Rydberg blockade on a 19-site patch of the honeycomb lattice, at detuning Δ = 3

19 atoms sit on a triangular grid of spacing 1 (dots are empty):
   1   2   .   3   .
 4   .   5   6   .   .
   7   8   .   9  10
 .   .  11  12   .   .
   .  13   .  14  15
 .   .  16  17   .  18
   .   .   .  19   .
A radius of 1.3 blockades 21 pairs: 1–2, 1–4, 2–5, 3–6, 4–7, 5–6, 5–8, 6–9, 7–8, 8–11, 9–10, 9–12, 11–12, 11–13, 12–14, 13–16, 14–15, 14–17, 15–18, 16–17, 17–19. No such pair may be doubly excited. In units of half the Rabi frequency, H = −Σ σˣᵢ − Δk on the allowed configurations, where k counts excited atoms and Δ = 3. Bound the lowest energy E₀.

Bounds, including those on Hψ/ψ, ⟨k⟩ and the cliques' levels, are rounded outwards (lower ones down, upper ones up) unless marked ≈. Widths come from the printed bounds.

Keeping the blockade only inside the cliques {1}, {2,5}, {3,6}, {4,7}, {8,11}, {9,10}, {12,14}, {13,16}, {15,18}, {17,19} enlarges the space, which can only lower the energy. Each clique is then a superatom whose drive grows as √size, with lowest level −(3 + √(9 + 4×2))/2 > −3.562 and −(3 + √(9 + 4×1))/2 > −3.303, so E₀ ≥ −9×3.562 − 3.303 = −35.361.

Off-diagonal elements are ≤ 0, so E₀ ≥ min Hψ/ψ for any ψ > 0 (Barta). The N(k) configurations with k excitations leave at most F(k) atoms free to be excited. Take ψ = 1.8ᵏ. Then Hψ/ψ (last column) is lowest for an excited set that leaves the most free:
k | N | such a set | its free atoms | F | −k/1.8 − 3k − 1.8F ≥
0 | 1 | {} | {1…19} | 19 | −34.2
1 | 19 | {3} | {1,2,4,5,7…19} | 17 | −34.16
2 | 150 | {3,10} | {1,2,4,5,7,8,11…19} | 15 | −34.12
3 | 643 | {3,10,18} | {1,2,4,5,7,8,11,12,13,14,16,17,19} | 13 | −34.07
4 | 1641 | {1,3,5,7} | {9…19} | 11 | −34.03
5 | 2571 | {1,3,5,7,10} | {11…19} | 9 | −33.98
6 | 2459 | {1,3,5,7,10,18} | {11,12,13,14,16,17,19} | 7 | −33.94
7 | 1380 | {1,3,5,7,10,16,19} | {11,12,14,15,18} | 5 | −33.89
8 | 416 | {1,3,5,7,9,11,16,19} | {14,15,18} | 3 | −33.85
9 | 56 | {1,3,5,7,11,14,16,18,19} | {9,10} | 2 | −35.6
10 | 2 | {1,3,5,7,9,11,14,16,18,19} | {} | 0 | −35.56
So this ψ gives E₀ ≥ −35.60. From above, ψ = 5.6ᵏ weights the rows by N×31.36ᵏ, mostly k = 7 (1.05%), k = 8 (9.94%), k = 9 (41.96%) and k = 10 (46.99%). The unrounded weights give ⟨k⟩ ≥ 9.3476, so E₀ ≤ −(3 + 2/5.6)⟨k⟩ ≤ −31.38.

Now let ψ be any function of k. Barta gives E₀ ≥ −34.91 if every ratio r(k) = ψ(k+1)/ψ(k) has F(k)r(k) ≤ 34.91 − 3k − k/r(k−1). Rounding each down:
  r(0) = 34.91/19 → 1.837
  r(1) = (34.91 − 3 − 1/1.837)/17 → 1.845
  r(2) = (34.91 − 6 − 2/1.845)/15 → 1.855
  r(3) = (34.91 − 9 − 3/1.855)/13 → 1.868
  r(4) = (34.91 − 12 − 4/1.868)/11 → 1.888
  r(5) = (34.91 − 15 − 5/1.888)/9 → 1.917
  r(6) = (34.91 − 18 − 6/1.917)/7 → 1.968
  r(7) = (34.91 − 21 − 7/1.968)/5 → 2.07
  r(8) = (34.91 − 24 − 8/2.07)/3 → 2.348
  r(9) = (34.91 − 27 − 9/2.348)/2 → 2.038
and finally 34.91 − 30 − 10/2.038 ≈ 0.0032 ≥ 0. This is a tridiagonal eigenproblem with squared off-diagonals (k+1)F(k) = 19, 34, 45, 52, 55, 54, 49, 40, 27, 20. Rayleigh's upper bound replaces F(k) by its mean (k+1)N(k+1)/N(k), giving 19, 2²×150/19 ≈ 31.6, 3²×643/150 ≈ 38.6, 4²×1641/643 ≈ 40.8, 5²×2571/1641 ≈ 39.2, 6²×2459/2571 ≈ 34.4, 7²×1380/2459 ≈ 27.5, 8²×416/1380 ≈ 19.3, 9²×56/416 ≈ 10.9, 10²×2/56 ≈ 3.57.

Barta's and Rayleigh's bounds, each optimized separately, with parameters counted after symmetry and widths relative to the 3.2972 that driving provably gains below −30:
  ψ(k), from the two tridiagonal eigenvalues (10 parameters): [−34.9081, −31.5067], 103%
  a factor per excited atom (19 parameters, 0.1 s): [−34.3526, −33.2967], 32%
  × a function of k (28 parameters, 0.2 s): [−33.8771, −33.2968], 18%
  × a factor per free atom (43 parameters, 3 s): [−33.3162, −33.2972], 0.58%
  × pair factors at distance 2 in the blockade graph (67 parameters, 15 s): [−33.3059, −33.2972], 0.26%
  eigenvector (all 9338 configurations): [−33.2973, −33.2972]

With 67 parameters, the ψ found by minimizing ⟨H⟩ has min Hψ/ψ ≈ −38.85, while Barta's best ψ has ⟨H⟩ ≈ −33.2931.

Eigenvectors also give E₀ ≥ −31.0391 at Δ = 2.75 and −35.5844 at 3.25. By concavity in Δ, the ground state's ⟨k⟩ lies between 4(33.2972 − 31.0391) = 9.0324 and 4(35.5844 − 33.2972) = 9.1488. So a measurement finds one of the 2 maximum independent sets with probability ≥ ⟨k⟩ − 9 ≥ 0.0324 (numerically 0.39).